Gap of a frustration-free condensate with 4 modes

N bosons with annihilators a, b, c, d have the Hamiltonian H/N, where H = 2B₁†B₁ + 3B₂†B₂ + 3B₃†B₃ + B₄†B₄ + 3B₅†B₅ + 3B₆†B₆ and
B₁ = ab − b²
B₂ = ab − c²
B₃ = ab − d²
B₄ = ac − ad
B₅ = ad − c²
B₆ = b² − bc
Bound the least nonzero level Δ as N → ∞.

All bounds are rounded outwards (lower ones down, upper ones up). The percentage width comes from the printed bounds.

H is a sum of positive terms hᵢⱼ, one for each pair of particles. On monomials in the creation operators it acts by differentiation, and is an integer matrix. Two particles: H = [[8,0,0,−4,0,−6,−6], [0,1,−1,0,0,0,0], [0,−1,4,0,0,−6,0], [−2,0,0,10,−3,0,0], [0,0,0,−6,3,0,0], [−3,0,−3,0,0,12,0], [−3,0,0,0,0,0,6]] on ab,ac,ad,b²,bc,c²,d²; and H = 0 on any other pair. So a pair term has norm at most 16.689.

Upper bounds. A condensate φ on which every B vanishes has zero energy. Move one boson to an eigenvector of the weighted sum of ∇B∇Bᵀ/|φ|². That state is an eigenstate of H/N up to an error of order 1/√N, so each nonzero eigenvalue x is at least Δ. For example, by amplitudes a:b:c:d,
1:0:0:0 has [[0,0,0,0], [0,8,0,0], [0,0,1,−1], [0,0,−1,4]], x(x − 8)(x² − 5x + 3) = 0, so Δ ≤ (5 − √13)/2 ≤ 0.6973.
1:1:1:1 has [[11,4,−12,−3], [4,11,−9,−6], [−12,−9,28,−7], [−3,−6,−7,16]]/4, x(16x³ − 264x² + 1202x − 1329) = 0, so Δ ≤ 1.634.

Lower bounds. H² sums products of pair terms that coincide (≥ 0), share one particle (T) or are disjoint (R ≥ 0). If T + tR ≥ κH for n particles and some fixed t, averaging over the n-subsets of N particles gives T + tR(n − 3)/(N − 3) ≥ κH(N − 2)/(n − 2). For large N the left side is at most H², so Δ ≥ κ/(n − 2).

Lower bounds on Δ as n grows. Knabe's version uses only the n-particle gap ε and the pair term's norm, and the other columns are κ/(n − 2):
n | largest matrix | gap ε of H ≥ | Knabe (ε − 16.689)/(n − 2) | t = 0 | t = 1 | t = 100 | seconds
3 | 19 | 0.7649 | none | fails (≈ −5.4) | fails (≈ −5.4) | fails (≈ −5.4) | 0.01
4 | 34 | 1.316 | none | fails (≈ −3.2) | fails (≈ −2.1) | 0.0851 | 0.02
5 | 55 | 1.758 | none | fails (≈ −1.8) | fails (≈ −0.96) | 0.665 | 0.03
7 | 119 | 2.81 | none | fails (≈ −0.87) | fails (≈ −0.32) | 0.683 | 0.06
10 | 285 | 4.696 | none | fails (≈ −0.48) | 0.128 | 0.6893 | 0.4

So 0.6893 ≤ Δ ≤ 0.6973, a width of 1.1% of the upper bound. A worst state (uncertified) at n = 10, t = 100 has mean composition 90:≈0:9:1%, against 100:0:0:0% for the best condensate above.